Two qubits with antisymmetric exchange, and one mode with anisotropic coupling

With Pauli matrices X, Y, Z and an untruncated oscillator a, in units of a's quantum,
H = Z₁ + Z₂ + 0.5(X₁Z₂ − Z₁X₂) + a†a + [(0.6X₁ − 0.3iY₁ + 0.3X₂ − 0.15iY₂)a† + h.c.].
Bound the ground energy E from below, by sums of squares and by constraints on the ground state's moments.

Bounds are rounded outwards (lower ones down, upper ones up). Gaps and percentages come from the printed numbers.

H is real. A Ritz state with up to 8 quanta gives E ≤ −2.32393239, which is S ≈ 0.0879 below the uncoupled level at −2.236. Dropping the square A†A with A = 0.6X₁ − 0.3iY₁ + 0.3X₂ − 0.15iY₂ + a leaves −0.5625 + 0.64Z₁ + 0.91Z₂ − 0.36X₁X₂ + 0.5(X₁Z₂ − Z₁X₂) − 0.09Y₁Y₂, so E ≥ −2.4115, a gap of 1.0 S.

Any other squares A†A may be dropped too, if what remains acts on the qubits alone. Letting A combine a, a† and qubit operators of the same symmetry gives −2.3260, closing 98% of that gap. Further terms in A, the best pair first, with the runners-up in brackets:
X₂a and X₂a†: −2.32431, 99.6% closed (in their place, the pair with X₁a would reach about −2.32442 and that with Z₁X₂a −2.32447).

Pruned and rounded, such a certificate is H = R + Σ Qᵢⱼvᵢ†vⱼ, with Q positive semidefinite and given by its lower triangle:
v = (X₁, iY₁, X₂, iY₂, iX₁Y₂, iY₁X₂, a, a†, X₂a, X₂a†),
Q = [0.398; −0.286, 0.212; 0.269, −0.219, 0.312; −0.225, 0.18, −0.242, 0.191; −0.1, 0.088, −0.15, 0.114, 0.079; 0.111, −0.094, 0.143, −0.11, −0.071, 0.068; 0.557, −0.37, 0.224, −0.207, −0.041, 0.075, 0.967; 0.043, −0.04, 0.076, −0.057, −0.041, 0.037, 0.004, 0.023; 0.022, −0.019, 0.033, −0.025, −0.017, 0.015, 0.009, 0.009, 0.005; −0.022, 0.019, −0.033, 0.025, 0.017, −0.015, −0.009, −0.009, −0.004, 0.005].
Expanding reproduces H's terms with oscillators, for example:
X₁a: 0.557 + 0.043 = 0.6
iY₁a: 0.37 − 0.04 − 0.015 − 0.015 = 0.3
X₂a: 0.224 + 0.076 = 0.3
iY₂a: 0.207 − 0.057 = 0.15
a†a: 0.967 + 0.023 + 0.005 + 0.005 = 1
a: 0.033 − 0.033 = 0
Z₂a: 0.025 − 0.025 = 0
X₁X₂a: 0.022 − 0.022 = 0
iX₁Y₂a: 0.041 − 0.041 = 0
X₁Z₂a: 0.017 − 0.017 = 0
What remains is R = −1.288 − 0.228X₁ + 0.428Z₁ + 0.206X₂ + 0.516Z₂ − 0.538X₁X₂ + 0.2X₁Z₂ − 0.36Y₁Y₂ − 0.278Z₁X₂ + 0.142Z₁Z₂, whose lowest eigenvalue gives E ≥ −2.338. This short version closes 84% of the first gap.

Allowing every A that is linear in the oscillator is the same as minimizing ⟨H⟩ over moments of degree 2 with all ⟨A†A⟩ ≥ 0, and gives −2.323943. An eigenstate also has ⟨[H, O]⟩ = 0.
A ground state has ⟨O†[H, O]⟩ ≥ 0 as well, since O cannot lower its energy. One case limits the fourth moment:
O = a²: ⟨1.2X₁a†²a − 0.6iY₁a†²a + 0.6X₂a†²a − 0.3iY₂a†²a + 2a†²a²⟩ ≤ 0.

In the table O runs over the products whose commutator fits the degree, and ⟨Oᵢ†[H, Oⱼ]⟩ is a positive matrix.
constraints | moments | lower bound | gap/S | time
degree 2: squares | 51 | −2.323943 | 1.2e-4 | 20 ms
and [H, O] | 51 | −2.3239389 | 7.4e-5 | 20 ms
and O†[H, O] | 51 | −2.3239388 | 7.3e-5 | 40 ms
degree 4: squares alone | 125 | −2.323943 | 1.2e-4 | 50 ms
and O†[H, O] for O = a² | 125 | −2.32393329 | 1.0e-5 | 60 ms
and [H, O] | 125 | −2.32393261 | 2.5e-6 | 70 ms
and O†[H, O] | 125 | −2.32393243* | 4.6e-7 | 0.2 s
*Proved, but the solver was too inaccurate to tell whether these constraints give more.
Squares of degree 4 alone gain nothing, as their quartic terms cannot cancel. The solver's residuals are bounded with the ground state's ‖aᵏψ‖ ≤ 1.35ᵏ, which follows from taking those powers for O. Maximizing ⟨H⟩ under the last row's constraints gives E ≤ −2.3239323 with no trial state.

With ⟨H⟩ held below the Ritz bound, the sixth row encloses these moments of the equal mixture of ground states:
moment | first row's optimum (uncertified) | proved
⟨Z₁⟩ | −0.756 | [−0.7559, −0.7558]
⟨Z₂⟩ | −0.921 | [−0.9213, −0.9212]
⟨X₁Z₂⟩ | −0.616 | [−0.6163, −0.6162]
⟨Z₁X₂⟩ | 0.331 | [0.3313, 0.3314]
⟨X₁a⟩ | −0.266 | [−0.2662, −0.2661]
⟨iY₁a⟩ | 0.076 | [0.0760, 0.0761]
⟨X₂a⟩ | −0.057 | [−0.0570, −0.0569]
⟨iY₂a⟩ | 0.070 | [0.0700, 0.0701]
⟨a²⟩ | 0.210 | [0.2101, 0.2102]